Bazley's bounds for two particles on a 4-sphere, with Lorentzian repulsion

Two spin-½ fermions on the surface of a 4-sphere in ℝ⁵ have H = −½(∇₁² + ∇₂²) + V, with V = 8/(1 + r²) along the chord r, for unit radius. E is the lowest level of symmetry ³P°, whose states are functions of r times z₁ − z₂.

Bounds are rounded outwards (lower ones down, upper ones up). Gaps come from the printed numbers.

Write the state as f(r) times the free state with orbital momenta 0 and 1. On f, H = 2 + K + V, and means ⟨…⟩ have the weight r⁵(4 − r²) on [0, 2]. Here Krᵏ = ¼k(k + 8) rᵏ − k(k + 4) rᵏ⁻², so Kr² = −12 + 5r² and Kr⁴ = −32r² + 12r⁴. ⟨Krᵏ⟩ = 0 gives ⟨r²⟩ = 12/5, ⟨r⁴⟩ = 32/5, ⟨r⁶⟩ = 128/7, ⟨r⁸⟩ = 384/7 and ⟨r¹⁰⟩ = 512/3.

K has eigenfunctions f₀ = 1, f₁ = 1 − (5/12)r² and f₂ = 1 − r² + (7/32)r⁴, at 0, 5 and 12, and ⟨f₁²⟩ = ⟨1 − (5/6)r² + (25/144)r⁴⟩ = 1 − 2 + 10/9 = 1/9 and ⟨f₂²⟩ = ⟨1 − 2r² + (23/16)r⁴ − (7/16)r⁶ + (49/1024)r⁸⟩ = 1 − 24/5 + 46/5 − 8 + 21/8 = 1/40. If P projects on the first n, Schwarz's inequality gives Bazley's V ≥ P(PV⁻¹P)⁻¹P. K plus this smaller operator is an n × n matrix with all other levels untouched, so its levels are lower bounds. V⁻¹ = (1 + r²)/8 needs
⟨f₀|1 + r²|f₀⟩ = ⟨1 + r²⟩ = 1 + 12/5 = 17/5
⟨f₀|1 + r²|f₁⟩ = ⟨1 + (7/12)r² − (5/12)r⁴⟩ = 1 + 7/5 − 8/3 = −4/15
⟨f₁|1 + r²|f₁⟩ = ⟨1 + (1/6)r² − (95/144)r⁴ + (25/144)r⁶⟩ = 1 + 2/5 − 38/9 + 200/63 = 37/105
⟨f₀|1 + r²|f₂⟩ = ⟨1 − (25/32)r⁴ + (7/32)r⁶⟩ = 1 − 5 + 4 = 0
⟨f₁|1 + r²|f₂⟩ = ⟨1 − (5/12)r² − (25/32)r⁴ + (209/384)r⁶ − (35/384)r⁸⟩ = 1 − 1 − 5 + 209/21 − 5 = −1/21
⟨f₂|1 + r²|f₂⟩ = ⟨1 − r² − (9/16)r⁴ + r⁶ − (399/1024)r⁸ + (49/1024)r¹⁰⟩ = 13/168.
Normalized, V⁻¹ ≈ [[0.4250, −0.1000, 0], [−0.1000, 0.3964, −0.1129], [0, −0.1129, 0.3869]], which is inverted before rounding.
n = 1 gives the level 8/(17/5) ≈ 2.353 < 5, so E − 2 ≥ 2.352.
For n = 2, inverting and adding K gives [[2.5014, 0.6310], [0.6310, 7.6817]], with lowest eigenvalue 5.09155 − √(2.59015² + 0.6310²) ≈ 2.426 < 12, so E − 2 ≥ 2.425.
For n = 3, inverting and adding K gives [[2.516, 0.692, 0.202], [0.692, 7.942, 0.859], [0.202, 0.859, 14.835]], with lowest eigenvalue 2.428 < 21, so E − 2 ≥ 2.428.

Rayleigh–Ritz in the same functions gives upper bounds. Here are the bounds on E − 2, with gaps relative to V's shift of this level, about 2.43.
n | lower | upper | gap
1 | 2.352 | 2.518 | 6.8%
2 | 2.4256 | 2.4294 | 0.16%
4 | 2.428367 | 2.428390 | 0.00095%
8 | 2.4283869402 | 2.4283869443 | 1.7×10⁻⁷%
Altogether 4.4283869402 ≤ E ≤ 4.4283869443.